Two-sided bounds on the detachment energies of cyanate

Cyanate, NCO⁻, is linear, in the order N–C–O along z. It has N–C = 1.19 Å and C–O = 1.23 Å. Ĥ is the Coulomb Hamiltonian of 10 electrons (12 more are frozen) in 9 orbitals: 1π⁴ 7σ² 2π⁴ of Hartree–Fock (RHF) in aug-cc-pVDZ, and the 4 virtual combinations closest to the STO-3G space. Its rounded integrals define a finite-basis problem, not the continuum one. Energies are in eV, with totals counted from E(RHF) = −167.236 Eh. The Fock levels are 1π −9.74 (54% on O), 7σ −8.55 (88% on N), 2π −4.33 (57% on N), 3π 16.26 (55% on C), 8σ 21.94 (54% on C) and 9σ 42.88 (51% on C). Percentages are uncertified weights of orbitals on atoms and, below, of vectors in excitations i → a of the RHF determinant (only the largest are listed).

ψ is the lowest of 1386 ¹A₁ states (in C₂v). Bound the vertical detachment energies I₁ ≤ I₂ ≤ …, counted within each symmetry, to ²B₂ and ²A₁ states of NCO in the same orbitals, with trial spaces of up to n + 1 holes and n particles (1h, 2h1p, …) and sharp floors under higher levels. Bounds are rounded outwards. Widths are taken from the printed bounds; other table entries, intermediate steps and diagnostics use unrounded values.

As exceptions, the intervals for I + ε and comparisons between bounds come from the printed numbers. In the tables, the Ritz value θ₁ is an upper bound, and so is rounded up.

A converged Temple bound fixes ψ's energy at −2.4245. Counted from there, Ritz values θ_j are upper bounds on I_j. Let W be the Gram matrix of their residuals, with W₁₁ = σ₁². Let β_m be level m + 1, rounded down after an untimed diagonalization and proved by a Cholesky factorization, so that I_(m+1) ≥ β_m. If θ_m < β_m, the eigenvalues of the m×m matrix θ_j δ_jk − W_jk/√((β_m − θ_j)(β_m − θ_k)) are lower bounds on I₁ to I_m (Lehmann; Temple for m = 1).

²B₂ has 2212 states, beginning with 90% 2π hole, 81% 1π hole, 83% 2π² → 3π and 86% 2π² → 3π, and β₁ = 7.99, β₂ = 12.55 and β₃ = 13.19. The bare 2π hole has θ = 4.332 + 2.424, and 25% of its variance is from 2h1p terms; its largest part is 21% 1π² 2π → 3π². At 3h2p, θ₁ = 4.037, θ₂ = 8.276, W₁₁ = 11.62, W₂₂ = 14.37 and |W₁₂| = 0.2683. Temple gives I₁ ≥ 4.037 − 11.62/(7.99 − 4.037) ≈ 1.09. For m = 2 the diagonal is 4.037 − 11.62/8.513 = 2.67 and 8.276 − 14.37/4.274 = 4.91, and the coupling 0.2683/√(8.513×4.274) = 0.0445, so I₁ ≥ 2.67 and I₂ ≥ 4.91.
space | size | ms | θ₁ | σ₁ | I₁ ≥ (m = 1) | I₁ ≥ (m = 2) | I₁ ≥ (m = 3) | I₂ without β₁
1h | 2 | 12 | 6.76 | 10.3 | −80.08 | −319 | – | [−10.95, 12.17]
2h1p | 27 | 20 | 5.69 | 8.89 | −28.60 | −26.14 | – | [−5.53, 10.10]
3h2p | 203 | 23 | 4.04 | 3.41 | 1.09 | 2.67 | – | [4.91, 8.28]
4h3p | 728 | 76 | 3.90 | 1.96 | 2.95 | 3.39 | 3.42 | [6.90, 8.09]
5h4p | 1484 | 620 | 3.852 | 0.434 | 3.805 | 3.829 | 3.830 | [7.960, 8.002]
6h5p | 2009 | 1700 | 3.8497 | 0.164 | 3.8431 | 3.8465 | 3.8467 | [7.987, 8.000]
At 6h5p, m = 3 is 2.2 times as tight as Temple.

²A₁ has 2212 states, beginning with 88% 7σ hole, 77% 7σ 2π → 3π, 68% 2π² → 8σ and 72% 7σ 2π → 3π, and β₁ = 16.36, β₂ = 16.91 and β₃ = 17.06. The bare 7σ hole has θ = 8.551 + 2.424, and 33% of its variance is from 2h1p terms; its largest part is 33% 7σ 2π² → 3π². At 2h1p, Temple gives I₁ ≥ 9.126 − 8.002²/(16.36 − 9.126) ≈ 0.27.
space | size | ms | θ₁ | σ₁ | I₁ ≥ (m = 1) | I₁ ≥ (m = 2) | I₁ ≥ (m = 3)
1h | 1 | 7 | 10.98 | 11.4 | −13.11 | – | –
2h1p | 27 | 16 | 9.13 | 8.00 | 0.27 | – | –
3h2p | 201 | 20 | 7.80 | 4.56 | 5.37 | – | –
4h3p | 731 | 77 | 7.46 | 1.41 | 7.23 | 5.07 | −118
5h4p | 1481 | 650 | 7.431 | 0.515 | 7.400 | 7.402 | 7.402
6h5p | 2011 | 1800 | 7.4273 | 0.0569 | 7.4269 | 7.4269 | 7.4269
At 4h3p, m = 3 is 550 times looser than Temple.

The best bounds, including those from β, compare with Koopmans' theorem (ε is the Fock level, as rounded) as follows, for the distinct tabulated levels enclosed to within 2 eV:
state | largest part | I | width/I | Koopmans' −ε | I + ε
1 ²B₂ | 90% 2π hole | [3.8467, 3.8497] | 0.078% | 4.33 | [−0.4833, −0.4803]
1 ²A₁ | 88% 7σ hole | [7.4269, 7.4273] | 0.0054% | 8.55 | [−1.1231, −1.1227]
2 ²B₂ | 81% 1π hole | [7.99, 8.000] | 0.13% | 9.74 | [−1.750, −1.740]